Magnetization curves of an Ising model on the hexagonal lattice of chains, with J₁, J₂, J₃, J₄ and J₅

The infinite hexagonal lattice of chains consists of the integer points (x, y, z), with metric R² = 3x² + 3xy + 3y² + 2z². Each site has a spin σ = ±1, and H = Σ J σᵢσⱼ, counting each pair once, with couplings labelled by symmetry class.

class | R² | example | pairs per site
1 | 2 | (0,0,0) to (0,0,1) | 1
2 | 3 | (0,0,0) to (1,0,0) | 3
3 | 5 | (0,0,0) to (1,0,1) | 6
4 | 8 | (0,0,0) to (0,0,2) | 1
5 | 9 | (0,0,0) to (1,1,0) | 3

Bound the least energy per site E₀ at each magnetization M from 0 to 1/2, for (J₁, J₂, J₃, J₄, J₅) = (10, 9, 10, 9, 1).

With spatial averages M = ⟨σ⟩ and C = ⟨σᵢσⱼ⟩, the energy per site is E = J₁C₁ + 3J₂C₂ + 6J₃C₃ + J₄C₄ + 3J₅C₅. An inequality that holds in every state of a small cluster can be averaged over all the cluster's symmetry images. That makes it a linear constraint on these moments in any configuration, periodic or not. Below, a, b, c, … are the values on a cluster's sites, in order, and brackets give the classes of their pairs. Coexisting domains of two structures attain the chord between their points (M, E). Kanamori's method proves a chord to be E₀ by writing E minus the chord as a sum of nonnegative terms.

For (10, 9, 10, 9, 1), E = 10C₁ + 27C₂ + 60C₃ + 9C₄ + 3C₅. A search of periodic cells suggests these structures, with moments (M, C₁, C₂, C₃, C₄, C₅):
I: σ = −1 only where z ≡ 0 mod 2 (2-site cell); (0, −1, 1, −1, 1, 1); E = −31
II: σ = −1 only at (0,0,0), (1,0,0), (1,1,0), with periods (1,0,2), (−1,0,2), (0,2,0) (8-site cell); (1/4, −1/2, 1/2, −1/2, 1/2, 1/2); E = −31/2
III: σ = −1 only where 2x − 2y − z ≡ 0, 2 mod 6 (6-site cell); (1/3, −1/3, 1/3, −1/3, 1/3, 1); E = −25/3
IV: σ = −1 only where 5x − 5y + 3z ≡ 0, 1, 4, 5 mod 15 (15-site cell); (7/15, 1/5, 1/5, −1/15, −1/15, 1); E = 29/5
V: σ = −1 only where 2y + z ≡ 0 mod 4 (4-site cell); (1/2, 0, 1/3, 0, 0, 1/3); E = 10

On the pair a (0,0,0), b (1,0,1) [in class 3], L₁ = ⟨(1−a)(1−b)⟩ = 1 − 2M + C₃ ≥ 0.
On the tetrahedron a (0,0,−1), b (−1,0,0), c (0,1,0), d (0,0,1) [ab, ac, bd, cd in class 3; ad in 4; bc in 5], ⟨(a+b+c+d−1)²⟩ = 5 − 8M + 8C₃ + 2C₄ + 2C₅ ≥ 1, as the sum is odd, so L₂ = 2 − 4M + 4C₃ + C₄ + C₅ ≥ 0.
On the tetrahedron a (0,0,0), b (1,1,0), c (1,0,1), d (0,1,1) [cd in 2; ac, ad, bc, bd in 3; ab in 5], ⟨(a+b+c+d−1)²⟩ = 5 − 8M + 2C₂ + 8C₃ + 2C₅ ≥ 1, so L₃ = 2 − 4M + C₂ + 4C₃ + C₅ ≥ 0.
On the tetrahedron a (0,0,−1), b (1,0,0), c (0,1,0), d (0,0,1) [bc in 2; ab, ac, bd, cd in 3; ad in 4], ⟨(a+b+c+d−1)²⟩ = 5 − 8M + 2C₂ + 8C₃ + 2C₄ ≥ 1, so L₄ = 2 − 4M + C₂ + 4C₃ + C₄ ≥ 0.
On a (0,0,0), b (1,0,0), c (0,1,0), d (0,0,1), e (1,0,1), f (0,1,1) [ad, be, cf in 1; ab, ac, bc, de, df, ef in 2; ae, af, bd, bf, cd, ce in 3], ⟨(a+b+c+d+e+f−1)²⟩ = 7 − 12M + 6C₁ + 12C₂ + 12C₃ ≥ 1, so L₅ = 1 − 2M + C₁ + 2C₂ + 2C₃ ≥ 0.
Chord I–II is exact, as E − (62M − 31) = 2L₁ + (5/2)L₂ + (1/2)L₃ + (13/2)L₄ + 10L₅ ≥ 0.
On a (0,0,−1), b (1,−1,0), c (0,0,0), d (1,0,0), e (0,1,0), f (0,0,1), g (1,0,1), add these lines, whose means follow the arrows:
  −2a − 3(b + c + d + e + g) − 5f → −22M
  2cf + dg → 3C₁
  2fg + bc + bd + cd + ce + de → 7C₂
  2(bf + cg + df + ef) + ab + ad + ae + bg + eg → 13C₃
  af → C₄
  be → C₅
Over 2⁷ states the least sum is −9, so L₆ = 9 − 22M + 3C₁ + 7C₂ + 13C₃ + C₄ + C₅ ≥ 0.
On a (0,0,−1), b (1,0,−1), c (1,−1,0), d (0,0,0), e (1,0,0), f (0,1,0), g (0,0,1), k (1,0,1), add:
  −5(a + b + g + k) − 6(c + d + e + f) → −44M
  ad + be + dg + ek → 4C₁
  2(cd + ce + de + df + ef) → 10C₂
  3(ae + bd + dk + eg) + 2(ac + af + bc + bf + cg + ck + fg + fk) → 28C₃
  3(ag + bk) → 6C₄
  2cf → 2C₅
Over 2⁸ states the least sum is −18, so L₇ = 9 − 22M + 2C₁ + 5C₂ + 14C₃ + 3C₄ + C₅ ≥ 0.
Chord II–III is exact, as E − (86M − 37) = 4L₄ + 2L₅ + 2L₆ + L₇ ≥ 0.
On a (0,0,0), b (1,0,0), c (0,1,0), d (0,0,1), e (1,0,1), f (0,1,1), g (1,1,1), k (1,0,2), l (0,1,2), add:
  −2(k + l) − 3(a + g) − 4(b + c + d + e + f) → −30M
  ad + be + cf → 3C₁
  ab + ac + bc + de + df + ef + eg + fg → 8C₂
  2(bf + ce) + ae + af + bd + bg + cd + cg + dk + dl + el + fk + gk + gl → 16C₃
  bk + cl → 2C₄
  dg → C₅
Over 2⁹ states the least sum is −12, so L₈ = 12 − 30M + 3C₁ + 8C₂ + 16C₃ + 2C₄ + C₅ ≥ 0.
Chord III–IV is exact, as E − (106M − 131/3) = (2/3)L₁ + (2/3)L₄ + L₇ + (8/3)L₈ + (2/3)(1 − C₅) ≥ 0.
On (0,0,0), (0,0,2) [in class 4], L₉ = ⟨(1−a)(1−b)⟩ = 1 − 2M + C₄ ≥ 0.
On a (0,0,0), b (1,0,0), c (0,1,0), d (1,1,0), e (0,0,1), f (1,0,1), g (0,1,1), k (1,1,1), l (1,0,2), m (0,1,2), add:
  −3(a + d + l + m) − 4(e + k) − 5(b + c + f + g) → −40M
  ae + bf + cg + dk → 4C₁
  ab + ac + bc + bd + cd + ef + eg + fg + fk + gk + lm → 11C₂
  2(bg + cf) + af + ag + be + bk + ce + ck + df + dg + el + em + fm + gl + kl + km → 18C₃
  bl + cm → 2C₄
  ek → C₅
Over 2¹⁰ states the least sum is −16, so L₁₀ = 16 − 40M + 4C₁ + 11C₂ + 18C₃ + 2C₄ + C₅ ≥ 0.
Chord IV–V is exact, as E − (126M − 53) = 10L₁ + L₇ + 2L₉ + 2L₁₀ ≥ 0.

So in a field, with energy E − hM, M = 0 for 0 < h < 62, M = 1/4 for 62 < h < 86, M = 1/3 for 86 < h < 106 and M = 7/15 for 106 < h < 126. A linear program at fixed M also bounds E₀, starting from the range that the one-site moment leaves each term alone (Fréchet's inequalities). The table gives its bound at the M of I, II, III, IV and V as larger clusters are admitted, and the worst gap there, relative to the 31 by which I beats a random arrangement with the same M, which has E = 0.

M | 0 | 1/4 | 1/3 | 7/15 | 1/2 | gap
each term alone (Fréchet) | −109 | −109/2 | −109/3 | −109/15 | 0 | 252%
plus L on ≤ 4 sites | −55 | −29 | −61/3 | −61/15 | 0 | 77%
plus L on ≤ 6 sites | −31 | −31/2 | −31/3 | −31/15 | 0 | 32%
plus L on ≤ 7 sites | −31 | −31/2 | −9 | 47/15 | 19/3 | 12%
plus L on ≤ 8 sites | −31 | −31/2 | −25/3 | 11/3 | 50/7 | 9.2%
plus L on ≤ 9 sites | −31 | −31/2 | −25/3 | 29/5 | 29/3 | 1.1%
plus L on ≤ 10 sites | −31 | −31/2 | −25/3 | 29/5 | 10 | 0

The searches whose results were kept took 0.7 s, with candidate clusters and inequalities already listed.